Band minimum with Rashba spin–orbit coupling, in a square lattice with plane group p4gm

A spin-½ particle in the infinite plane has H = p² + 0.8 p₁σy − 0.8 p₂σx + V, where p₁ and p₂ are the components of −i∇ along ∇x and across it (on the side of ∇y), and

V = −1.5 C₁ − 1.5 C₂
C₁ = sin 2x sin y − sin x sin 2y
C₂ = cos 3x cos y + cos x cos 3y

Lengths are in units of a/2π and energies of (2πħ/a)²/2m, for a square of side a. Reciprocal vectors G = (h, j) have integer entries, and |G|² = h² + j². Bound its least energy E₁ over all Bloch vectors.

Bounds are rounded outwards (lower ones down, upper ones up), and squared distances are rounded up. Percentages come from the printed numbers.

Term by term V ≥ −(1.5×2 + 1.5×2) = −6, and subdividing the cell proves V ≥ v = −3.99. First bound E₀, the least energy of p² + V, whose eigenfunction is positive and so fully symmetric.

function | t = p² | mean square
f₁ = 1 | 0 | 1
f₂ = cos x cos y | 2 | 1/4
f₃ = cos 2x + cos 2y | 4 | 1
f₄ = sin 2x sin y − sin x sin 2y | 5 | 1/2
f₅ = cos 3x cos y + cos x cos 3y | 10 | 1/2
f₆ = sin 3x sin 2y − sin 2x sin 3y | 13 | 1/2
f₇ = cos 4x + cos 4y | 16 | 1
f₈ = sin 4x sin y − sin x sin 4y | 17 | 1/2
f₉ = cos 3x cos 3y | 18 | 1/4
f₁₀ = cos 4x cos 2y + cos 2x cos 4y | 20 | 1/2
f₁₁ = sin 4x sin 3y − sin 3x sin 4y | 25 | 1/2
f₁₂ = sin 5x sin 2y − sin 2x sin 5y | 29 | 1/2

C₁f₁ = f₄
C₂f₁ = f₅
Vf₁ = −1.5 f₄ − 1.5 f₅
C₁f₄ = (1/2) f₁ − (1/2) f₂ − (1/4) f₃ + (1/2) f₅ − (1/4) f₇ − (1/2) f₉ + (1/4) f₁₀
C₂f₄ = (1/2) f₄ − (1/4) f₆ − (1/4) f₈ − (1/4) f₁₁ + (1/4) f₁₂
Vf₄ = −0.75 f₁ + 0.75 f₂ + 0.375 f₃ − 0.75 f₄ − 0.75 f₅ + 0.375 f₆ + 0.375 f₇ + 0.375 f₈ + 0.75 f₉ − 0.375 f₁₀ + 0.375 f₁₁ − 0.375 f₁₂

Orthogonal to f₁ and f₄, p² + V ≥ t + v ≥ 2 − 3.99 = −1.99. So E = −2.044 is a lower bound if the Schur complement of p² + V − E on f₁ and f₄ is nonnegative. Each other function lowers that by at most the product of its couplings over t + v − E, which leaves [[a, b], [b, c]], with
a = 2.044 − 1.125/8.054 ≥ 1.9043
c = 3.147 − 0.140625/0.054 − 0.140625/2.054 − 0.28125/8.054 − 0.0703125/11.054 − 0.140625/14.054 − 0.0703125/15.054 − 0.140625/16.054 − 0.0703125/18.054 − 0.0703125/23.054 − 0.0703125/27.054 ≥ 0.4001
|b| = |−0.75 − 0.5625/8.054| ≤ 0.8199
As a > 0 and ac ≥ b², E₀ ≥ −2.044. From above, f₁ + u f₄ has energy (−1.5 u + 2.125 u²)/(1 + 0.5 u²), and u = 0.33 gives E₀ ≤ −0.249. More functions give −0.4098 ≤ E₀ ≤ −0.4097.

Without V the least energy is min [p² − 0.8 |p|] = −0.16, so E₁ ≥ −4.150. Multiplying the minimizing spinor plane wave by that eigenfunction gives E₁ ≤ E₀ − 0.16 ≤ −0.569. Completing squares, H = (p₁ + 0.4σy)² + (p₂ − 0.4σx)² − 0.32 + V. A gauge field, even a matrix one, can't bring the kinetic energy below that of the spinor's modulus, so this diamagnetic inequality gives E₁ ≥ E₀ − 0.32 ≥ −0.730. Or give a share s of p² to the spin terms and the rest to V, and add the two parts' least energies. These rows include the best of s = 0.1, 0.2, …, 0.9:

s | spin part ≥ | lattice part ≥ | E₁ ≥
0.2 | −0.800 | −0.533 | −1.333
0.4 | −0.400 | −0.745 | −1.145
0.6 | −0.267 | −1.134 | −1.401

V's symmetries, with the spin turned to match, and time reversal leave 1/8 of the zone, a triangle with corners Γ = (0, 0), X = (1/2, 0) and M = (1/2, 1/2). Keep 354 spinor waves, and use H ≥ p² − 0.8 |p| − 3.99 on the rest, with |p| ≥ |G| − max |k|, in a Schur complement at energy 0.5, to get a lower matrix. Cut the domain into cells, and let μ be the lower matrix's least eigenvalue at k, which is at most the lowest band there. For any point c, μ − |k − c|² is concave in k, so its least value at the corners bounds the whole cell. With rounded entries, eight triangles give E₁ ≥ −0.608:

corners | μ there | c | squared distance to c | least difference
Γ, (1/4, 0), (1/4, 1/4) | −0.475, −0.582, −0.598 | (0.25, 0.16) | 0.089, 0.026, 0.009 | −0.608
(1/4, 0), (3/8, 1/8), (1/4, 1/8) | −0.582, −0.600, −0.588 | (0.35, 0.1) | 0.020, 0.002, 0.011 | −0.602
(1/4, 0), X, (3/8, 1/8) | −0.582, −0.594, −0.600 | (0.4, 0.05) | 0.025, 0.013, 0.007 | −0.607
(1/4, 1/8), (3/8, 1/8), (1/4, 1/4) | −0.588, −0.600, −0.598 | (0.32, 0.18) | 0.008, 0.007, 0.010 | −0.608
(1/4, 1/4), (3/8, 1/8), (3/8, 1/4) | −0.598, −0.600, −0.598 | (0.32, 0.18) | 0.010, 0.007, 0.008 | −0.608
(1/4, 1/4), (1/2, 1/4), M | −0.598, −0.581, −0.528 | (0.34, 0.27) | 0.009, 0.026, 0.079 | −0.607
(3/8, 1/8), X, (1/2, 1/4) | −0.600, −0.594, −0.581 | (0.45, 0.1) | 0.007, 0.013, 0.025 | −0.607
(3/8, 1/4), (3/8, 1/8), (1/2, 1/4) | −0.598, −0.600, −0.581 | (0.38, 0.18) | 0.005, 0.004, 0.020 | −0.604

Ritz's value at (13/32, 0), found by the bisection below, gives E₁ ≤ −0.600190. The slack is the distance to the best upper bound, as a share of E₀ − E₁ ≈ 0.190. Now bisect the worst cell repeatedly, each half keeping its parent's bound if that is better. Here the corner values and distances aren't rounded.

method | E₁ ≥ | slack | time
diamagnetic | −0.730 | 68% | –
sharing, s = 0.4 | −1.145 | 287% | –
one triangle | −0.645 | 24% | 0.2 s
eight triangles | −0.6065 | 3.3% | 2.6 s
30 triangles | −0.6014 | 0.64% | 9.3 s
120 triangles | −0.600198 | 0.0042% | 33 s

So −0.600198 ≤ E₁ ≤ −0.600190. At Γ the band is at least −0.475, so the minimum isn't there. The spin terms gain between 1.18 and 1.20 times what they do without V. At other couplings:

spin–orbit terms times | E₀ − E₁ | without V | a near-best k
0.5 | [0.047, 0.048] | 0.040 | (0.20, 0)
1 | [0.190, 0.191] | 0.160 | (0.41, 0)
1.5 | [0.436, 0.437] | 0.360 | (0.38, 0)